Error bounds on the C10–C11 π bond order in trans-cinnamic acid

trans-Cinnamic acid, C₉H₈O₂, has the SMILES OC(=O)/C=C/c1ccccc1, whose order numbers its heavy atoms. It is held planar, with these (y, z) in Å: O1 (−0.98, 4.27), C2 (0.07, 3.40), O3 (1.22, 3.78), C4 (−0.39, 2.00), C5 (0.51, 1.00), C6 (0.24, −0.44), C7 (1.33, −1.33), C8 (1.14, −2.71), C9 (−0.16, −3.23), C10 (−1.25, −2.36), C11 (−1.06, −0.98), H on O1 (−0.59, 5.16). The other hydrogens lie on the outer bisectors, with C–H = 1.09 Å. Ĥ is the Coulomb Hamiltonian of 8 of its 12 valence π electrons (70 electrons in all are frozen) in 8 orbitals: π₃² π₄² π₅² π₆² of Hartree–Fock (RHF) in 6-31G, and the lowest 4 of the 5 virtual π combinations closest to the STO-3G space. Its rounded integrals define a finite-basis problem, not the continuum one. Energies are in mEh, with totals counted from E(RHF) = −495.006 Eh. The Fock levels are π₃ −484 (46% on O1), π₄ −422 (28% on C5), π₅ −351, π₆ −322 (24% on C4), π₇ 128 (24% on C5), π₈ 221, π₉ 244 (25% on C2) and π₁₀ 351 (27% on C4). Percentages are uncertified weights of orbitals on atoms and, below, of vectors in excitations i → a of the RHF determinant (only the largest are listed).

ψ is the lowest of 1764 ¹A′ states (in Cs), and A is the C10–C11 π bond order, ½(u†v + v†u) summed over spin, for their atomic p_x orbitals u and v. Operators are projected on these states. Atomic orbitals are the valence STO-3G functions, projected on all valence π orbitals, inactive ones included, and Löwdin-orthogonalized. Enclose ⟨A⟩ in ψ from the means E, a and standard deviations σ, Δ of Ĥ, A in trial states φ: configuration interaction truncated by excitation rank. A sharp floor under the second level may be used. Bounds are rounded outwards. Widths are taken from the printed bounds; other table entries, intermediate steps and diagnostics use unrounded values.

As an exception, ratios quoted in the text come from the printed numbers. Bounds on sin θ are rounded up, and the worst-case cos θ down.

The one-electron matrix of A has the rounded eigenvalues −0.361, 0 (×6), 0.359, and the frozen electrons add 0.279. Filling the unrounded ones from either end with 4 pairs gives A₋ = −0.45 ≤ A ≤ A₊ = 1. Shell by shell, RHF gives 0.2790 (frozen electrons) + 2×0.0053 (π₃) + 2×0.0007 (π₄) + 2×0.2493 (π₅) − 2×0.0543 (π₆) ≈ 0.681. The determinant's Δ² = 2×0.119² (π₆ → π₈) + 2×0.101² (π₅ → π₉) + 2×0.0924² (π₅ → π₇) + 2×0.0703² (π₄ → π₈) + 2×0.0408² (π₆ → π₁₀) + 2×0.0406² (π₄ → π₇) + … ≈ 0.299², and its σ² = 231² is 13% π₅² → π₈², 7.4% π₅ π₆ → π₈ π₉ and 5.3% π₄ π₆ → π₇ π₉. The second ¹A′ level (51% π₅ → π₇), rounded down, is β = 228. A verified Cholesky factorization of Ĥ − β plus a rank-one term proves that only ψ lies below it (this step needs the whole matrix, and is not timed below).

Write ψ = φ cos θ + χ sin θ, with χ ⊥ φ. Any admixture of levels above β adds to the spread of φ's energy, so (Temple, Eckart) tan θ ≤ σ/(β − E), which for CISD is 78.72/(228 + 64.5): at worst, sin θ = 0.2599 and cos θ = 0.9656. If B ⪰ 0 has mean b in φ, Cauchy–Schwarz gives ⟨B⟩ ≥ ⟨ψ|B|φ⟩²/b ≥ (b cos θ − Δ sin θ)²/b for a positive bracket (Weinhold). Here a = 0.664 and Δ = 0.3429. For B = A + 0.45 the bracket is 1.114×0.9656 − 0.3429×0.2599 = 0.987, so ⟨A⟩ ≥ −0.45 + 0.987²/1.114 ≈ 0.42. For B = 1 − A the bracket is 0.336×0.9656 − 0.3429×0.2599 = 0.235, so ⟨A⟩ ≤ 1 − 0.235²/0.336 ≈ 0.84.

The same steps for each trial state, with the milliseconds taken to find it, give:
φ | dimension | ms | E | σ | a | Δ | sin θ ≤ | lower | upper
RHF | 1 | <0.1 | 0.0 | 231 | 0.681 | 0.299 | 0.712 | −0.16 | A₊
CISD | 153 | 1 | −64.5 | 78.7 | 0.664 | 0.343 | 0.260 | 0.42 | 0.84
CISDT | 569 | 16 | −64.9 | 76.1 | 0.664 | 0.344 | 0.252 | 0.43 | 0.83
CISDTQ | 1195 | 160 | −68.8 | 15.1 | 0.660 | 0.350 | 0.0510 | 0.622 | 0.696
CISDTQ5 | 1611 | 390 | −68.8 | 13.8 | 0.660 | 0.350 | 0.0464 | 0.625 | 0.693
CISDTQ56 | 1747 | 470 | −68.9 | 1.47 | 0.6602 | 0.351 | 0.00495 | 0.6566 | 0.6637

The RHF value, 0.68071, is first excluded by CISDTQ56, and that proves that correlation in this space lowers ⟨A⟩ by 0.0170 to 0.0242. The width at CISDTQ56 is 35% of 0.0205, the distance from RHF's 0.6807 to the uncertified true 0.6602.

Diagonalization (uncertified) gives E₀ = −68.92 and ⟨A⟩ = 0.66015, and locates the slack. For some of the trial states, the table compares the bound on sin θ that an exact E₀ would allow with the true value, and then shows what the error χ is made of and how much it changes ⟨A⟩:
φ | E − E₀ | Eckart's √((E − E₀)/(β − E₀)) | true sin θ | χ | unsigned cosine of χ and (A − a)φ | linear term, sin 2θ ⟨χ, Aφ⟩ | ⟨A⟩ − a
CISD | 4.4 | 0.13 | 0.061 | 77% quadruples | 0.050 | −0.0021 | −0.0035
CISDT | 4.0 | 0.12 | 0.057 | 88% quadruples | 0.051 | −0.0020 | −0.0034
CISDTQ | 0.10 | 0.019 | 0.0071 | 74% 6-fold excitations | 0.022 | −0.00011 | −0.00014
CISDTQ5 | 0.083 | 0.017 | 0.0062 | 96% 6-fold excitations | 0.022 | −9.4×10⁻⁵ | −0.00012
CISDTQ56 | 0.00070 | 0.0016 | 0.00048 | 64% 8-fold excitations | 0.0031 | −1.1×10⁻⁶ | −1.2×10⁻⁶

At CISDT, the bound on sin θ is 4.4 times the truth: it allows for an error only 297 above E₀, while the root-mean-square excitation is 1330. For CISDT, (A − a)φ is 81% singles and χ mainly quadruples, and taking the two as parallel overstates the linear term 20-fold.

With CISDTQ56's sin θ ≤ 0.00495, the same quantity at some other places is bounded too:
place | range | RHF | a | Δ | lower | upper
O1–C2 | [−0.23, 0.98] | 0.4076 | 0.4026 | 0.382 | 0.3987 | 0.4064
C2–O3 | [−0.49, 0.99] | 0.8093 | 0.8055 | 0.315 | 0.8023 | 0.8087
C2–C4 | [−0.66, 0.91] | 0.3108 | 0.2941 | 0.393 | 0.2901 | 0.2980
C4–C5 | [−0.77, 0.99] | 0.8918 | 0.8575 | 0.319 | 0.8543 | 0.8607
C5–C6 | [−0.44, 0.95] | 0.3188 | 0.3200 | 0.363 | 0.3163 | 0.3236
C6–C7 | [−0.26, 0.99] | 0.633 | 0.6175 | 0.324 | 0.6142 | 0.6207
C7–C8 | [−0.46, 1] | 0.6729 | 0.6520 | 0.354 | 0.6484 | 0.6555

This proves the order C2–C4 < C5–C6 < O1–C2 < C6–C7 < C7–C8 < C10–C11 < C2–O3 < C4–C5.